Heisenberg network of six spins with a mode that stretches two bonds

With Pauli matrices X, Y, Z, and no cut-off on the quanta, whose energy is the unit,
H = h + a†a + gV(a + a†), g = 0.3,
h = 0.5(X₁X₂ + Y₁Y₂ + Z₁Z₂ + X₂X₃ + Y₂Y₃ + Z₂Z₃ + X₂X₅ + Y₂Y₅ + Z₂Z₅ + X₂X₆ + Y₂Y₆ + Z₂Z₆ + X₃X₄ + Y₃Y₄ + Z₃Z₄ + X₃X₅ + Y₃Y₅ + Z₃Z₅ + X₃X₆ + Y₃Y₆ + Z₃Z₆ + X₄X₅ + Y₄Y₅ + Z₄Z₅ + X₄X₆ + Y₄Y₆ + Z₄Z₆ + X₅X₆ + Y₅Y₆ + Z₅Z₆),
V = X₂X₆ + Y₂Y₆ + Z₂Z₆ + X₄X₅ + Y₄Y₅ + Z₄Z₅.
Enclose the lowest energy E.

Bounds are rounded outwards (lower ones down, upper ones up). Gaps come from the printed numbers.

h has the lowest level −4.732. With |A|² = A†A, dropping |a + gV|² leaves h − 0.09V² ≥ −6.750, where
V² = 6 − 2(X₂X₆ + Y₂Y₆ + Z₂Z₆ + X₄X₅ + Y₄Y₅ + Z₄Z₅) + 2(X₂X₄X₅X₆ + X₂Y₄Y₅X₆ + X₂Z₄Z₅X₆ + Y₂X₄X₅Y₆ + Y₂Y₄Y₅Y₆ + Y₂Z₄Z₅Y₆ + Z₂X₄X₅Z₆ + Z₂Y₄Y₅Z₆ + Z₂Z₄Z₅Z₆).
The bound ignores the commutators
C = [h, V] = −i(X₁Y₂Z₆ − X₁Z₂Y₆ − Y₁X₂Z₆ + Y₁Z₂X₆ + Z₁X₂Y₆ − Z₁Y₂X₆ − X₂Y₄Z₅ + X₂Z₄Y₅ + Y₂X₄Z₅ − Y₂Z₄X₅ − Z₂X₄Y₅ + Z₂Y₄X₅ + X₂Y₄Z₆ − X₂Z₄Y₆ − Y₂X₄Z₆ + Y₂Z₄X₆ + Z₂X₄Y₆ − Z₂Y₄X₆),
D = [V, C] = −4(X₁X₂ + Y₁Y₂ + Z₁Z₂ − X₁X₆ − Y₁Y₆ − Z₁Z₆ + X₂X₅ + Y₂Y₅ + Z₂Z₅ + X₄X₆ + Y₄Y₆ + Z₄Z₆) + 8(X₂X₄ + Y₂Y₄ + Z₂Z₄) − 4(X₂X₄Y₅Y₆ + X₂X₄Z₅Z₆ − X₂Y₄X₅Y₆ − X₂Z₄X₅Z₆ − Y₂X₄Y₅X₆ + Y₂Y₄X₅X₆ + Y₂Y₄Z₅Z₆ − Y₂Z₄Y₅Z₆ − Z₂X₄Z₅X₆ − Z₂Y₄Z₅Y₆ + Z₂Z₄X₅X₆ + Z₂Z₄Y₅Y₆),
C†C = 18 − 2(X₁X₂ + Y₁Y₂ + Z₁Z₂ + X₁X₆ + Y₁Y₆ + Z₁Z₆ + X₂X₅ + Y₂Y₅ + Z₂Z₅ + X₄X₅ + Y₄Y₅ + Z₄Z₅ + X₄X₆ + Y₄Y₆ + Z₄Z₆) − 4(X₁X₄ + Y₁Y₄ + Z₁Z₄ + X₂X₄ + Y₂Y₄ + Z₂Z₄ + X₂X₆ + Y₂Y₆ + Z₂Z₆ + X₅X₆ + Y₅Y₆ + Z₅Z₆) + 4(X₁X₂X₄X₆ + Y₁Y₂Y₄Y₆ + Z₁Z₂Z₄Z₆ + X₂X₄X₅X₆ + Y₂Y₄Y₅Y₆ + Z₂Z₄Z₅Z₆) + 2(X₁X₂Y₄Y₆ + X₁X₂Z₄Z₆ + X₁Y₂Y₄X₆ + X₁Z₂Z₄X₆ + Y₁X₂X₄Y₆ + Y₁Y₂X₄X₆ + Y₁Y₂Z₄Z₆ + Y₁Z₂Z₄Y₆ + Z₁X₂X₄Z₆ + Z₁Y₂Y₄Z₆ + Z₁Z₂X₄X₆ + Z₁Z₂Y₄Y₆ + X₁X₄Y₅Y₆ + X₁X₄Z₅Z₆ − X₁Y₄X₅Y₆ − X₁Z₄X₅Z₆ − Y₁X₄Y₅X₆ + Y₁Y₄X₅X₆ + Y₁Y₄Z₅Z₆ − Y₁Z₄Y₅Z₆ − Z₁X₄Z₅X₆ − Z₁Y₄Z₅Y₆ + Z₁Z₄X₅X₆ + Z₁Z₄Y₅Y₆ + X₂Y₄X₅Y₆ + X₂Y₄Y₅X₆ + X₂Z₄X₅Z₆ + X₂Z₄Z₅X₆ + Y₂X₄X₅Y₆ + Y₂X₄Y₅X₆ + Y₂Z₄Y₅Z₆ + Y₂Z₄Z₅Y₆ + Z₂X₄X₅Z₆ + Z₂X₄Z₅X₆ + Z₂Y₄Y₅Z₆ + Z₂Y₄Z₅Y₆).

Eigenstates have ⟨[H, Va]⟩ = ⟨(C − V)a − gV²⟩ = 0. Adding cg times this and its adjoint turns the square into |a + g(1 − c)V − gcC|², and leaves h − g²[(1 + c²)V² − c(1 − c)D + c²C†C]. Its lowest level, a lower bound on E for any c, is at least −6.686 at c = 0.03, −6.659 at 0.05, −6.638 at 0.1, −6.683 at 0.15 and −6.789 at 0.2 (near the best of eleven values tried, 30 ms in all). For c = 0.1 the operator is
h − 0.0909V² + 0.0081D − 0.0009C†C.

The adiabatic bound works with the coordinate q = (a + a†)/2 instead. The zero-point energy of an oscillator of frequency κ gives a†a ≥ (1 − κ²)q² − (1 − κ)/2, and what is left can be minimized at each q. The lowest level of h + 0.6qV is concave in q, so it lies above its chords, and its slope is at most 3.6 in size. At q = −2.4, −2, …, 2.4 it is at least −6.643, −6.224, −5.824, −5.455, −5.132, −4.88, −4.733, −5.517, −6.545, −7.767, −9.089, −10.459, −11.853. With κ = 0.1 the worst piece is −3.609 − 3.425q + 0.99q² − 0.45, at q ≈ 1.730, so E ≥ −7.022. A finer and wider grid gives −7.018 at κ = 0.1, and a coherent state at q = 1.7 gives E ≤ −6.538.

Ritz gives −5.366 with 1 quantum, −5.795 with 2, −6.294 with 4, −6.553 with 8 and −6.5671375 with 16. From below, E ≥ x if every 64×64 pivot Fₙ = h + n − x − (n + 1)g²VFₙ₊₁⁻¹V is positive, where a completed square shows Fₙ ≥ n/2 for large n. With that and Ritz at 28 quanta, E is in [−6.5671379, −6.5671378] (0.2 s). Relative to the shift from h's level (≈ 1.84) the gaps are 9.9% (square), 3.9% (commutator) and 25% (adiabatic).

uncertified means | h | V² | D | C†C
lowest level at c = 0 | −3.98 | 30.77 | 28.28 | 59.01
at c = 0.1 | −3.82 | 32.06 | 18.90 | 57.60
Ritz state, with ⟨a†a⟩ ≈ 2.8 | −3.70 | 32.94 | 17.31 | 58.40

As g varies, with the lower bounds on the left:
g | square | commutator (c) | adiabatic (κ) | E | coherent state
0.075 | −4.803 | −4.792 (0.15) | −4.970 (0.75) | [−4.786, −4.785] | −4.779
0.15 | −5.057 | −5.008 (0.15) | −5.289 (0.5) | [−4.978, −4.977] | −4.945
0.225 | −5.644 | −5.545 (0.15) | −5.856 (0.2) | [−5.472, −5.471] | −5.405
0.3 | −6.750 | −6.638 (0.1) | −7.018 (0.1) | [−6.568, −6.567] | −6.538
0.45 | −10.522 | −10.451 (0.05) | −10.906 (0.05) | [−10.418, −10.417] | −10.411
0.6 | −16.091 | −16.047 (0.03) | −16.528 (0) | [−16.029, −16.028] | −16.018